A one-dimensional cluster A₃BC with contact forces

The real line holds three bosons A of mass 1, one particle B of mass 5 and one particle C of mass 1. H = Σpᵢ²/2mᵢ + Σgᵢⱼδ(xᵢ − xⱼ) over ten pairs (ħ = 1), where g(AA) = −1, g(AB) = 0, g(AC) = −1 and g(BC) = −1. Is A₃BC stable, and where is the bottom E of its spectrum?

Decimal bounds, including those on the margin of stability, are rounded outwards (lower ones down, upper ones up). Percentages come from the printed bounds.

A pair of reduced mass μ has the cusp exp(−κ|x|), with κ = −μg: κ(AA) = 1 × 1/2 = 1/2, κ(AB) = 0 × 5/6 = 0, κ(AC) = 1 × 1/2 = 1/2 and κ(BC) = 1 × 5/6 = 5/6. So A₂ is bound at −½ × 1/2 × 1 = −1/4, AC is bound at −½ × 1/2 × 1 = −1/4 and BC is bound at −½ × 5/6 × 1 = −5/12.

Hall–Post: the internal kinetic energy is the sum of the pairs' relative ones with weights (mᵢ + mⱼ)/9, and each weight divides that pair's energy. That gives E ≥ −3 × (1/4)/(2/9) − 3 × (1/4)/(2/9) − (5/12)/(2/3) = −59/8 = −7.3750.

Barta: E is at least the least Hψ/ψ of any positive ψ. The product ψ of the ten cusps cancels every δ, and decays in each gap at the rate a = Σκ of the pairs spanning it. With vᵢ = −∂ᵢ ln ψ/mᵢ, the ten orderings up to reflection have
ordering | a | v | Hψ/ψ = −Σ½mv² | probability, rounded to sum to 1
AAABC | 3/2, 2, 3/2, 7/3 | −3/2, −1/2, 1/2, −1/6, 7/3 | −25/6 | 0.0893
AAACB | 3/2, 2, 3/2, 5/6 | −3/2, −1/2, 1/2, 2/3, 1/6 | −5/3 | 0.2500
AABAC | 3/2, 2, 17/6, 7/3 | −3/2, −1/2, −1/6, 1/2, 7/3 | −25/6 | 0.0473
AABCA | 3/2, 2, 17/6, 3/2 | −3/2, −1/2, −1/6, 4/3, 3/2 | −10/3 | 0.0735
AACAB | 3/2, 2, 7/3, 5/6 | −3/2, −1/2, −1/3, 3/2, 1/6 | −5/2 | 0.1607
AACBA | 3/2, 2, 7/3, 3/2 | −3/2, −1/2, −1/3, 1/6, 3/2 | −5/2 | 0.0893
ABAAC | 3/2, 7/3, 17/6, 7/3 | −3/2, −1/6, −1/2, 1/2, 7/3 | −25/6 | 0.0405
ABACA | 3/2, 7/3, 17/6, 3/2 | −3/2, −1/6, −1/2, 4/3, 3/2 | −10/3 | 0.0630
ACAAB | 3/2, 17/6, 7/3, 5/6 | −3/2, −4/3, 1/2, 3/2, 1/6 | −10/3 | 0.1135
BAAAC | 5/6, 7/3, 17/6, 7/3 | −1/6, −3/2, −1/2, 1/2, 7/3 | −25/6 | 0.0729
The least value, in AAABC, AABAC, ABAAC and BAAAC, proves E ≥ −25/6 ≥ −4.1667. The probabilities go as 1/Πa, and averaging with their unrounded values gives E ≤ −35/12 ≤ −2.9166.

The v need not be a gradient. Squaring ∂ᵢ + mᵢvᵢ proves E ≥ −max Σ½mv² whenever the separation speeds of two neighbours, before and after their exchange, add up to at least −2g: 2 for AA, 0 for AB, 2 for AC and 2 for BC. The optimum rounds to this, with v reversed and negated in mirror images.
ordering | v | Σ½mv²
AAABC | −1.51, −0.51, 0.49, −0.07, 1.87 | 3.15085
AAACB | −1.98, −0.98, 0.02, 0.44, 0.5 | 3.1624
AABAC | −1.4, −0.4, −0.12, 0.44, 1.98 | 3.153
AABCA | −1.46, −0.46, −0.16, 1.14, 1.6 | 3.1654
AACAB | −1.8, −0.8, −0.16, 1.42, 0.27 | 3.14325
AACBA | −1.75, −0.75, −0.41, 0.29, 1.44 | 3.1436
ABAAC | −1.27, −0.17, −0.45, 0.55, 2.02 | 3.1714
ABACA | −1.31, −0.21, −0.51, 1.15, 1.68 | 3.1708
ACAAB | −1.77, −1.03, 0.33, 1.33, 0.23 | 3.16805
BAAAC | −0.21, −1.31, −0.31, 0.69, 1.95 | 3.15565
In AAABC, for instance, AA has 2 × 1 = 2, AB has −0.56 + 0.56 = 0 with AABAC and BC has 1.94 + 0.06 = 2 with AAACB. Hence E ≥ −3.1714.

For an upper bound, let the rate in a gap depend freely on the two groups that it separates: a = 1.6 for A–A₂BC, 1.4 for B–A₃C, 2.1 for C–A₃B, 2.3 for A₂–ABC, 2.6 for AB–A₂C, 2.8 for AC–A₂B and 2 for BC–A₃.
ordering | probability, rounded to sum to 1 | v | Σ½mv² | contacts Σga
AAABC | 0.1059 | −1.6, −0.7, 0.3, −0.02, 2.1 | 3.776 | −1.6 − 2.3 − 2.1 = −6
AAACB | 0.1588 | −1.6, −0.7, 0.3, 0.6, 0.28 | 1.946 | −1.6 − 2.3 − 2 − 1.4 = −7.3
AABAC | 0.0756 | −1.6, −0.7, −0.1, 0.7, 2.1 | 4.000 | −1.6 − 2.1 = −3.7
AABCA | 0.0992 | −1.6, −0.7, −0.1, 1.2, 1.6 | 3.550 | −1.6 − 2.8 − 1.6 = −6
AACAB | 0.1222 | −1.6, −0.7, −0.3, 1.2, 0.28 | 2.486 | −1.6 − 2.3 − 2.6 = −6.5
AACBA | 0.1069 | −1.6, −0.7, −0.3, 0.2, 1.6 | 2.950 | −1.6 − 2.3 − 2.6 = −6.5
ABAAC | 0.0669 | −1.6, −0.2, −0.2, 0.7, 2.1 | 3.850 | −2.8 − 2.1 = −4.9
ABACA | 0.0878 | −1.6, −0.2, −0.2, 1.2, 1.6 | 3.400 | −2.8 − 1.6 = −4.4
ACAAB | 0.1003 | −1.6, −1.2, 0.2, 1.2, 0.28 | 2.936 | −1.6 − 2.8 − 2.6 = −7
BAAAC | 0.0764 | −0.28, −1.2, −0.2, 0.7, 2.1 | 3.386 | −2.6 − 2.8 − 2.1 = −7.5
The unrounded entries give E ≤ −3.0560, and sums of 3, 8 and 24 such functions, with identical particles told apart and then symmetrized, give −3.0723, −3.0898 and −3.0959 (3.6 s).

Against E ≤ −3.0959, relative gaps are 138% for Hall–Post, 35% for Barta and 2.0% for the unrounded v, whose bound is −3.1577 (30 ms). Uncertified, the optimum's multipliers (and the trial state) give probability 0.102 (0.133) to AAACB, 0.101 (0.113) to AACBA and 0.136 (0.112) to AAABC, the trial state's three likeliest orderings, while ⟨δ⟩ is 0.85 (0.85) for AA, 0.62 (0.67) for AB, 0.89 (0.87) for AC and 1.10 (1.03) for BC.

The same bound on the fragments gives thresholds of −5/2 for B + A₃C, at least −1.5828 for A + A₂BC, −17/12 for BC + A₃, at least −1.0015 for A₂ + ABC, at least −1.0001 for C + A₃B, −1 for AB + A₂C and at least −0.5001 for AC + A₂B. So A₃BC is stable, by at least 0.5959 and at most 0.6577, against B + A₃C.